A moment bootstrap for the spinless t–V model on the biphenylene network at n = 1/4

Spinless fermions move on an infinite two-dimensional lattice with sites A, B, C, D, E and F in each cell. Each cell's bonds, with the far end's cell offset in brackets, are of four types:
  α (in hexagons): A–B, A–F, C–D, D–E, with t = 1, V = −1
  β (in hexagons): B–C, E–F, with t = 1, V = −1
  γ (between hexagons): D–A(1,0), with t = 0.5, V = −0.5
  δ (between hexagons): B–F(0,1), C–E(0,1), with t = 0.5, V = −0.5
Each site has three bonds.

  H = Σ_bonds [−t T_ij + V n_i n_j],

with T_ij = c†_i c_j + h.c. and n_i = c†_i c_i. There are n = 1/4 fermions per site, or 3/2 per cell, and e is the ground-state energy per site. Which families of operators raise the lower bound on e most?

Bounds on e are rounded outwards (lower ones down, upper ones up), and a tiny safety margin can shift even round values. Gaps and percentages come from the rounded bounds.

For any operators O_a, the matrix ⟨O_a† O_b⟩ is positive semidefinite. The expectation values (moments) of a ground state averaged over the symmetries of H obey this. So the least energy of all symmetric moments that do, and that have the given density, is a lower bound, which a sum of squares certifies. Sites are named by position, so B10 is site B of cell (1,0). The equations of motion
  [c(A10), H] = −0.5 c(D00) − [c(B10) + c(F10)] − 0.5 n(D00) c(A10) − [n(B10) + n(F10)] c(A10),
  [c(B00), H] = −[c(A00) + c(C00)] − 0.5 c(F01) − [n(A00) + n(C00)] c(B00) − 0.5 n(F01) c(B00)
suggest which O to try.

Positive density matrices on single bonds, kept throughout, give e ≥ −0.62501. At that optimum the amplitudes g = ⟨c†_i c_j⟩ around site A have Σg² = 3 × 0.250² ≈ 0.188, about at Pauli's limit ⟨n⟩(1 − ⟨n⟩) = 0.250 × 0.750 ≈ 0.188. Operators are taken from windows: those of radius 0 to 4, counted in bonds, around the site B00 hold 1, 4, 9, 17 and 29 sites. Taking as O every c_i and c†_i in the largest window gives −0.55267. With windows of radius 0, 1, 2, 3 and 4 this bound is −0.62501, −0.62501, −0.56755, −0.55581 and −0.55267.

Upper bounds come from trial states. Uncorrelated sites, filled at random, have energy −5/64. A Hartree–Fock state with about equal densities on equivalent sites gives e ≤ −0.50447. Separate strips holding 8/9 of the bonds, in matrix-product states of bond dimension 50, give e ≤ −0.49697. A gap is the distance from a lower bound to −0.50447, relative to the energy −5/64 + 0.50447 ≈ 0.42635 gained over the uncorrelated sites.

Each round now tries every remaining family and keeps the best. One-site operators fill the window of radius 4, and the others that of radius 3, which has 18 bonds. Here a pair i, j is a bond; l is two bonds from i; ñ_i = n_i − ½. Adjoints are included. The 6-site ρ is the density matrix of the sites B00 C00 D00 E00 E01 A10. A ground state also has ⟨[H, O]⟩ = 0, which is tried for number-conserving O of low degree whose equation needs no new moments. Trials above a size limit were skipped. Each entry is the rise of the rounded lower bound, in percent of the distance 0.04820 from −0.55267 to the upper bound, and 0 stands for anything under 0.05.
family | new moments at first | round 1 | round 2 | round 3 | round 4 | round 5
{n_i, c†_i c_j} | 341 | 2.5 | 1.3 | 0.3 | kept | kept
c_i c_j | 64 | 0 | 0 | 0 | 0 | 0
ñ_i c_j | 481 | 41.1 | kept | kept | kept | kept
ñ_i ñ_j | 63 | 0 | 0 | 0 | 0.3 | 0.2
c†_i c_l | 320 | 0 | 0 | 0 | not tried | not tried
ñ_i c_l | 1022 | 0 | not tried | not tried | not tried | not tried
6-site ρ | 456 | 31.2 | 6.2 | kept | kept | kept
⟨[H, O]⟩ = 0 | 0 | no equations | 0.1 | 0.2 | 1.2 | kept
Once {n_i, c†_i c_j} is in, the gain from ⟨[H, O]⟩ = 0 grows from 0.2% to 1.2%. Most of what 6-site ρ offered in round 1 is also supplied by ñ_i c_j.

In the ladder each row adds to those above it. The last columns are some uncertified means at one optimum. Sums and limits use their unrounded values.
added | moments | largest matrix | seconds for this solve alone | lower bound | gap | T_ij on α | n_i n_j on α | T_ij on β | n_i n_j on β | T_ij on δ | Σg² | Pauli's limit
bonds only | 10 | 2 | <0.1 | −0.62501 | 28% | 0.500 | 0.000 | 0.500 | 0.000 | 0.500 | 0.188 | 0.188
c_i | 97 | 29 | <0.1 | −0.55267 | 11% | 0.391 | 0.055 | 0.409 | 0.044 | 0.327 | 0.106 | 0.189
ñ_i c_j | 578 | 65 | 0.5 | −0.53285 | 6.7% | 0.388 | 0.050 | 0.392 | 0.046 | 0.300 | 0.102 | 0.190
6-site ρ | 978 | 65 | 1 | −0.52984 | 6.0% | 0.389 | 0.047 | 0.393 | 0.042 | 0.301 | 0.102 | 0.190
{n_i, c†_i c_j} | 1280 | 66 | 1 | −0.52970 | 5.9% | 0.388 | 0.047 | 0.395 | 0.042 | 0.304 | 0.102 | 0.190
⟨[H, O]⟩ = 0 | 1280 | 66 | 2 | −0.52914 | 5.8% | 0.385 | 0.048 | 0.396 | 0.042 | 0.305 | 0.101 | 0.190
ñ_i ñ_j | 1539 | 84 | 3 | −0.52902 | 5.8% | 0.385 | 0.048 | 0.396 | 0.042 | 0.304 | 0.101 | 0.190

From the bound −0.52902 after round 5, leaving out c_i costs 0.02418; ñ_i c_j costs 0.00774; 6-site ρ costs 0.00278; {n_i, c†_i c_j} costs 0.00073; ⟨[H, O]⟩ = 0 costs 0.00052; ñ_i ñ_j costs 0.00012.

The gap 0.02455 of the best bound splits among the terms of H by the difference of their uncertified means:
term | coefficient per site | mean in the bound | in the best trial state | part of the gap
T_ij on α bonds | −2/3 | 0.3854 | 0.3870 | −0.001
n_i n_j on α bonds | −2/3 | 0.0483 | 0.0253 | 0.015
T_ij on β bonds | −1/3 | 0.3961 | 0.4147 | −0.006
n_i n_j on β bonds | −1/3 | 0.0416 | 0.0190 | 0.008
T_ij on γ bonds | −1/12 | 0.3282 | 0.3097 | 0.002
n_i n_j on γ bonds | −1/12 | 0.0654 | 0.0395 | 0.002
T_ij on δ bonds | −1/6 | 0.3042 | 0.2957 | 0.001
n_i n_j on δ bonds | −1/6 | 0.0630 | 0.0402 | 0.004

Result: −0.52902 ≤ e ≤ −0.50447, a gap of 5.8%.